Sum-rule bounds on the π polarizability of 3,4-dimethylenethiophene

3,4-Dimethylenethiophene, C₆H₆S, is the planar ring S–CH–C(CH₂)–C(CH₂)–CH, numbered 1 to 5 in that order, with C6 on C3 and C7 on C4. The ring atoms lie on a circle in the yz plane, with z pointing from its centre to S1 and numbers increasing from +z towards +y, and outside bonds are radial (120° angles within substituents). Its bonds, and their symmetric copies, are S1–C2 = 1.67, C2–C3 = 1.45, C3–C4 = 1.51, C3–C6 = 1.36 and C–H = 1.09 Å. Ĥ is the Coulomb Hamiltonian of 8 π electrons (50 more are frozen) in 7 orbitals: π₁² π₂² π₃² π₄² of Hartree–Fock (RHF) in cc-pVDZ, and the 3 virtual π combinations closest to the STO-3G space. Its rounded integrals define a finite-basis problem, not the continuum one. Energies are in Eh, with totals counted from E(RHF) = −628.102 Eh. The Fock levels are π₁ −0.535 (33% on S1), π₂ −0.398 (34% on S1), π₃ −0.378 (19% each on C2 and C5), π₄ −0.224 (26% each on C2 and C5), π₅ 0.105 (26% on S1), π₆ 0.278 (17% each on C3 and C4) and π₇ 0.411 (32% each on C3 and C4). Percentages are uncertified weights of orbitals on atoms and, below, of vectors in excitations i → a of the RHF determinant (only the largest are listed).

ψ is the lowest of 254 ¹A₁ states (in C₂v). An excited state n, at ω above it, has strength s = |⟨n|Y|ψ⟩|², where Y sums the electrons' coordinates. Bound α_yy = 2Σs/ω, and likewise α_zz, in atomic units, from the sums m_k = Σsωᵏ, which are expectation values in ψ, and a sharp floor under ω. Bounds are rounded outwards. Widths are taken from the printed bounds; other table entries, intermediate steps and diagnostics use unrounded values.

Y takes ψ into 236 excited ¹B₂ states, as 56% π₄ → π₅ and 27% π₃ → π₆. The lowest (82% π₄ → π₅) has ω ≥ Δ = 0.215. Both ψ and Δ come from an untimed diagonalization, and are then verified. The sums are m₀ = 6.05554, m₁ = 1.93179, m₂ = 0.715483 and m₃ = 0.304253. Putting every ω at Δ gives Unsöld's α_yy ≤ 2m₀/Δ = 12.111/0.215 ≈ 56.4. The mean is a₁ = m₁/m₀ = 0.31901, so by convexity α_yy ≥ 12.111/0.31901 ≈ 37.9. With the variance b₁² = m₂/m₀ − a₁² ≈ 0.01638, the worst case is a 2×2 matrix with elements a₁, b₁ and a* that has one level at Δ. That needs a* = 0.215 + 0.01638/(0.31901 − 0.215) ≈ 0.3725, so α_yy ≤ 12.111/(0.31901 − 0.01638/0.3725) ≈ 44.1. From m₃ the true element is a₂ ≈ 0.4470, and 12.111/(0.31901 − 0.01638/0.4470) ≈ 42.89 is a lower bound again. In general the sums through m_2k fix k Lanczos steps, and α_yy = 2m₀/(a₁ − b₁²/(a₂ − b₂²/…)). As the derivatives of 1/ω alternate in sign, this is too low when cut off after a_k (Gauss), and too high when closed by the a* that puts a pole at Δ (Radau):
k | a_k | b_k | a* | α_yy ≥ | ≤ | width/middle
1 | 0.3190 | 0.1280 | 0.3725 | 37.9 | 44.1 | 15%
2 | 0.4470 | 0.2110 | 0.8124 | 42.89 | 43.69 | 1.8%
3 | 0.9796 | 0.3419 | 0.9141 | 43.53 | 43.65 | 0.28%
4 | 1.194 | 0.4124 | 0.8226 | 43.613 | 43.634 | 0.048%
5 | 1.361 | 0.4872 | 0.6558 | 43.6241 | 43.6289 | 0.011%

The 5 steps take 0.4 ms. At k = 2, Gauss puts the rounded strengths 4.382 at 0.240 and 1.674 at 0.526, and Radau 3.475 at 0.215, 2.528 at 0.450 and 0.052 at 0.914. The uncertified spectrum's main lines are 3.47 at 0.216 (82% π₄ → π₅), 1.09 at 0.422 (32% π₃ → π₆) and 0.660 at 0.460 (30% π₂ π₄ → π₅²). Radau's pole at Δ gives 74% of its bound, and the real level 74% of α_yy. The upper side has 7.4% of the unrounded slack. The oscillator strengths sum to 2m₁ = 3.86, against 8 active electrons.

Z takes ψ into 253 excited ¹A₁ states, as 55% π₂ → π₅ and 30% π₄ → π₇. The lowest (36% π₄² → π₅²) has ω ≥ Δ = 0.211. Here m₀ = 6.159, so α_zz ≤ 12.32/0.211 ≈ 58.4, and then:
k | a_k | b_k | a* | α_zz ≥ | ≤ | width/middle
1 | 0.3967 | 0.09479 | 0.2594 | 31.0 | 34.1 | 9.5%
2 | 0.5343 | 0.2986 | 0.5353 | 32.42 | 33.09 | 2.0%
3 | 0.8653 | 0.3681 | 0.6217 | 32.77 | 32.94 | 0.52%
4 | 1.067 | 0.5117 | 0.7994 | 32.848 | 32.896 | 0.15%

By each table's last row, the difference α_yy − α_zz lies in [10.7281, 10.7809], and its sign is settled at k = 1. At a frequency ν < 0.215, 2/ω becomes 1/(ω − ν) + 1/(ω + ν). At k = 5, the ν² coefficient of α_yy lies in [747.6, 749.0], and α_yy(ν) in:
ν | k = 1 | k = 2 | k = 5
0.065 | [39.6, 47.7] | [45.8, 47.2] | [47.078, 47.091]
0.13 | [45.5, 64.5] | [58.4, 63.4] | [62.96, 63.07]
0.19 | [58.8, 167.0] | [105, 162] | [155.7, 159.4]